When does a Dirac level dive? Critical couplings of a Coulomb field with a conical cap in two dimensions

In the continuum in two dimensions (ħ = c = 1, unit mass), the radial Dirac equations are G′ + κG/r = (1 + E − V)F and F′ − κF/r = (1 − E + V)G. Here V = −ζf, with f = (2 − r/0.1)/0.1 for r < 0.1 and 1/r beyond. For κ = −1/2, 1/2 and −3/2, bound the ζ at which the lowest level reaches the lower continuum, E = −1. Errors are relative to that ζ.

Bounds are rounded outwards (lower ones down, upper ones up). Errors come from the printed numbers.

At E = −1, eliminating F leaves the form ∫[(G′ + κG/r)²/(ζf) + (2 − ζf)G²] dr, which is positive until the level dives. Completing the square with any y(r) gives ζ ≥ inf L, where L = (2 + y′ − 2κy/r)/((1 + y²)f). Setting the form to zero for a trial G, with averages in G², gives ζ ≤ (1 + √(1 + PK))/P, with P = ⟨f⟩ and K = ⟨(G′/G + κ/r)²/f⟩. From a simple start, and with coefficients from convex optimization, each step adds the term that does best and can be rounded and proved in interval arithmetic, with near ties going to the shorter formula. A few of the others, picked by rank, are compared with it, using unrounded and uncertified optima. The tables give L at a few radii, the lower bound's error, and the time to round and prove it. Errors are measured from the middle of a validated node count's interval.

Take κ = −1/2.
1. With y = 0.8, L = (2 + 0.8/r)/(1.64f) ≥ 0.603, tightest at r ≈ 0.090.
2. Adding r/(0.2 + r) removes 88% of the error. That gain would be 98% as large with r/√(0.04 + r²) and 47% with e^(−20r). The constant drops out. With y = 2.08r/(0.2 + r), y′ + y/r = 10.4(2 + 5r)/(1 + 5r)² and L ≥ 0.905, tightest at r ≈ 0.086 and 0.44.
3. Adding r/(0.0025 + r²) removes 34% of the error. That gain would be 80% as large with r e^(−20r) and 3.0% with r e^(−2r). With y = 2.06r/(0.2 + r) − 0.0048r/(0.0025 + r²), y′ + y/r = 10.3(2 + 5r)/(1 + 5r)² − 3.84/(1 + 400r²)² and L ≥ 0.919, tightest at r ≈ 0.013, 0.080 and 0.45.
4. Adding r e^(−2r) removes 44% of the error. That gain would be 89% as large with r/(0.25 + r²) and 2.6% with r/(0.005 + r). With y = 2.9r/(0.2 + r) − 0.0075r/(0.0025 + r²) − 2.87r e^(−2r), y′ + y/r = 14.5(2 + 5r)/(1 + 5r)² − 6/(1 + 400r²)² + 5.74(r − 1)e^(−2r) and L ≥ 0.931, tightest at r ≈ 0.013, 0.087 and 0.34.
A node count gives 0.9464 < ζ < 0.9465.
step | L(0.01) | L(0.053) | L(0.14) | L(0.38) | L(1) | error | time
1 | 2.632 | 0.709 | 0.659 | 0.951 | 1.707 | 36% | 9 ms
2 | 1.112 | 0.956 | 0.946 | 0.907 | 1.004 | 4.4% | 20 ms
3 | 0.921 | 0.933 | 0.971 | 0.923 | 1.018 | 2.9% | 60 ms
4 | 0.933 | 0.959 | 0.961 | 0.932 | 0.948 | 1.6% | 0.1 s
G = √r e^(−4.7r) has P ≈ 7.03463 and K = ⟨4.7²/f⟩ ≈ 4.77050, so ζ ≤ 0.978 (3.3%).

Take κ = 1/2.
1. With y = −0.8, L = (2 + 0.8/r)/(1.64f) ≥ 0.6, tightest at r ≈ 0.090.
2. Adding 1/√r removes 85% of the error. That gain would be 99% as large with 1/(0.005 + r). With y = 1 − 0.564/√r, y′ − y/r = −1/r + 0.846/r^(3/2) and L ≥ 1.124, tightest at r ≈ 0.074 and 0.39.
3. Adding r e^(−20r) removes 61% of the error. That gain would be 98% as large with r/(0.05 + r). With y = 1.38 − 0.785/√r + 22.7r e^(−20r), y′ − y/r = −1.38/r + 1.1775/r^(3/2) − 454r e^(−20r) and L ≥ 1.18, tightest at r ≈ 0.027, 0.096, 0.14 and 0.59.
A node count gives 1.21532 < ζ < 1.21533.
step | L(0.01) | L(0.046) | L(0.12) | L(0.32) | L(1) | error | time
1 | 2.63 | 0.77 | 0.63 | 0.88 | 1.71 | 51% | 8 ms
2 | 1.747 | 1.172 | 1.206 | 1.136 | 1.551 | 7.5% | 70 ms
3 | 1.349 | 1.205 | 1.183 | 1.264 | 1.328 | 2.9% | 0.1 s
G = r^(3/2) e^(−8r) has P ≈ 5.16212 and K = ⟨(2/r − 8)²/f⟩ ≈ 6.24120, so ζ ≤ 1.311 (7.9%). G = r^(5/2) e^(−13r^(1/3)) has P ≈ 4.13374 and K = ⟨(3/r − 13/(3r^(2/3)))²/f⟩ ≈ 3.75434, so ζ ≤ 1.2252 (0.81%).

Take κ = −3/2.
1. With y = 0.9, L = (2 + 2.7/r)/(1.81f) ≥ 1.6, tightest at r ≈ 0.096.
2. Adding e^(−10r) removes 79% of the error. That gain would be 99% as large with r/√(0.04 + r²). With y = 1.175 − 1.17e^(−10r), y′ + 3y/r = 3.525/r + 1.17(10 − 3/r)e^(−10r) and L ≥ 1.834, tightest at r ≈ 0.092 and 0.28.
A node count gives 1.89548 < ζ < 1.89549.
step | L(0.03) | L(0.08) | L(0.16) | L(0.35) | L(0.9) | error | time
1 | 2.99 | 1.65 | 1.67 | 1.88 | 2.49 | 16% | 9 ms
2 | 2.229 | 1.853 | 1.868 | 1.846 | 2.237 | 3.2% | 50 ms
G = r^(3/2) e^(−11r) has P ≈ 6.86140 and K = ⟨11²/f⟩ ≈ 22.1636, so ζ ≤ 1.949 (2.8%). G = r³ e^(−18r^(1/3)) has P ≈ 6.29622 and K = ⟨(1.5/r − 6/r^(2/3))²/f⟩ ≈ 19.0250, so ζ ≤ 1.9044 (0.47%).

The local and trial bounds alone prove that κ = −1/2 dives before κ = 1/2, and prove that κ = 1/2 dives before κ = −3/2.